Delsarte–Yudin and Cohn–Woo three-point bounds for 7 particles on the sphere S² with the Yukawa repulsion exp(−1.2r)/r

N = 7 classical particles lie on the unit sphere in ℝ³, and r is the chord between two. The energy E sums exp(−1.2r)/r over all 21 pairs, and E₀ is its minimum.

Bounds are rounded outwards (lower ones down, upper ones up). The percentages that pairs and triples leave or close come from the printed bounds.

Write exp(−1.2r)/r as f(t), with t = x·y = 1 − r²/2. The zonal polynomials of S² are P₁ = t, P₂ = (3t² − 1)/2, P₃ = (5t³ − 3t)/2, P₄ = (35t⁴ − 30t² + 3)/8, … By the addition theorem, each structure factor S_k = 1 + (2/7) Σ_pairs P_k(t) is a sum of squares. For h = Σ c_k P_k,
E = 24.5 c₀ − 3.5 h(1) + Σ_pairs (f − h) + 3.5 Σ_(k≥1) c_k S_k,
so E₀ ≥ 24.5 c₀ − 3.5 h(1) if h ≤ f and c₁, c₂, … ≥ 0.

Where should h touch f? The uniform moments are ⟨t^j⟩ = 0, 1/3, 0, 1/5, … If S₁ to S_m vanished, a particle's 6 partners would have Σ t^j = 7⟨t^j⟩ − 1 = −1, 4/3, −1, 2/5, … up to j = m. Rule m, the Gauss or Radau quadrature for these sums, puts w partners at each root t of a polynomial. As f's derivatives are nonnegative, its Hermite interpolant there is an h ≤ f. Each has c_k ≥ 0, and proves E₀ ≥ 3.5 Σ w f. The last column is the rule's own 1 + Σ w P_(m+1)(t), which no real configuration can make negative. All entries are calculated from the unrounded t and w.
m | polynomial | t (w) | f(t) | lower bound | S_(m+1)
1 | 6t + 1 | −1/6 (6) | 0.1047 | 2.198 | −1.8
2 | (t + 1)(15t − 1) | −1 (1.31), 1/15 (4.69) | 0.04536, 0.1420 | 2.538 | −0.78
3 | 9t² + 6t − 1 | −0.805 (1.94), 0.138 (4.06) | 0.05385, 0.1576 | 2.6050 | 1.8
At m = 4, the rule has a root outside (−1, 1). Rule 3 has S₅ = 2.7, S₆ = −0.56, S₇ = 0.48, S₈ = 1.3, S₉ = 1.7. Imposing S_k ≥ 0 up to k = 16 gives 2.6077.

For an explicit h of degree 3, round the nodes to −0.8, −0.8, 0.1, 0.1 (doubled where h is tangent). Calculated unrounded and shown to 5 decimals, f's divided differences are
order 0: 0.05408, 0.05408, 0.14899, 0.14899
order 1: 0.04922, 0.10546, 0.21604
order 2: 0.06248, 0.12286
order 3: 0.06709
h = 0.05408 + 0.04922(t + 0.8) + 0.06248(t + 0.8)² + 0.06709(t + 0.8)²(t − 0.1)
= 0.12915 + 0.1814t + 0.16312t² + 0.06709t³
= 0.18353 + 0.22165 P₁ + 0.10874 P₂ + 0.02684 P₃.
Here f − h = (t + 0.8)²(t − 0.1)² f⁽⁴⁾(ξ)/24 ≥ 0, h(1) = 0.54076 and E₀ ≥ 2.603.

Could real particles follow rule 3? Call its shells A, B. The polynomials ℓ_a = Σ ℓ_ak P_k that are 1 on shell a and 0 on the others are 0.1464 − 1.0607 P₁, 0.8536 + 1.0607 P₁. Sums of their products would be uniform averages, so a pair in shell c, at t, would carry 7 Σ ℓ_ak ℓ_bk P_k(t)/n_k − ℓ_a(1)δ_bc − ℓ_b(1)δ_ac triangles with the other sides a and b, where n_k = 1, 3 counts harmonics. The table uses the unrounded t and ℓ.
ab on c | Gram determinant | count
AA on A | −1.985 | −0.134
AB on A | −0.135 | 1.073
BB on A | 0.284 | 2.987
AA on B | −0.135 | 0.513
AB on B | 0.284 | 1.427
BB on B | 0.948 | 1.634
The count is negative for AA on A. The count is positive, although a negative determinant forbids the triangle, for AB on A and AA on B. About one particle, each of its B partners would see others at azimuthal cosines −0.84 (×1.427), 0.121 (×1.634), so (from the unrounded values) their structure factors on S¹ would start 0, 0, 0.63, 1.5, 3.31, −1.58, first negative at k = 6.

For three distinct particles x, y, z let u = x·y, v = x·z, p = y·z − uv and q = (1 − u²)(1 − v²). The zonal polynomials of the azimuths about x become Q₀ = 1, Q₁ = p, Q₂ = 2p² − q, Q₃ = 4p³ − 3pq, Q₄ = 8p⁴ − 8p²q + q², Q₅ = 16p⁵ − 20p³q + 5pq², … Averaged over triples, M_k[i, j] = 5⟨u^i v^j Q_k⟩ + ⟨u^(i+j) (1 − u²)^k⟩ is positive semidefinite, by the same addition theorem, and the Gram determinant requires q ≥ p². A semidefinite program adds this up to total degree D, and interval arithmetic verifies its bound.
D | moments | nearest shells t (w) with w > 0.06, uncertified | lower bound | seconds
6 | 22 | −1 (0.4), −0.75 (1.5), 0.0003 (2), 0.23 (2.2) | 2.6257 | 0.3
8 | 40 | −1 (0.2), −0.83 (1.4), −0.24 (1.1), 0.12 (2.2), 0.3 (1.1) | 2.64125 | 0.4
10 | 66 | −1 (0.3), −0.81 (1.2), −0.47 (0.4), −0.04 (1.9), 0.25 (2.1) | 2.64442 | 0.9
12 | 101 | …, −0.82 (1.1), −0.65 (0.4), −0.18 (0.7), 0.04 (1.8), 0.28 (1.7) | 2.64574 | 4.1
14 | 146 | …, −0.72 (0.4), −0.34 (0.2), −0.03 (1.9), 0.19 (1.2), 0.31 (1) | 2.646218 | 13
16 | 203 | …, −0.54 (0.2), −0.13 (0.7), 0.03 (1.8), 0.26 (1.1), 0.32 (0.6) | 2.646580 | 26

The best of 1000 numerical descents has, numerically, the point group D5h and 2 kinds of site (5 + 2). Its pairs lie at t = −1 (×1), −0.809 (×5), 0 (×10), 0.309 (×5), where f = 0.04536, 0.05364, 0.1296, 0.2075 (at the unrounded t). Its verified energy gives 2.646580 ≤ E₀ ≤ 2.646817. Pairs alone leave 1.5% of the upper bound. Triples close 46.0% of that at D = 6, 85.8% at D = 8, 93.9% at D = 10, 97.2% at D = 12, 98.5% at D = 14 and 99.4% at D = 16, leaving 0.0090%.

At D = 8 the gain over pairs (uncertified) falls to 41% without M₁, 58% without M₂ and 83% without M₃. It stays above 95% without any one of q ≥ p², M₀ and M₄. At D = 16, S₁ to S₇ are 0, 0.024, 0.061, 2.0, 1.8, 0.25, 0.66 in the relaxed optimum (where 0 means under 10⁻⁴) and 0, 0.036, 0, 2.1, 1.8, 0.027, 0.81 in the trial. On the trial, the certificate's slack comes from M₀ (44%), penalized triangles (29%), M₂ (22%) and smaller terms (5%). No pair's slack can exceed the gap, so interval bounds on it show that a ground state has every r in [0.52, 0.56] or [0.93, 2].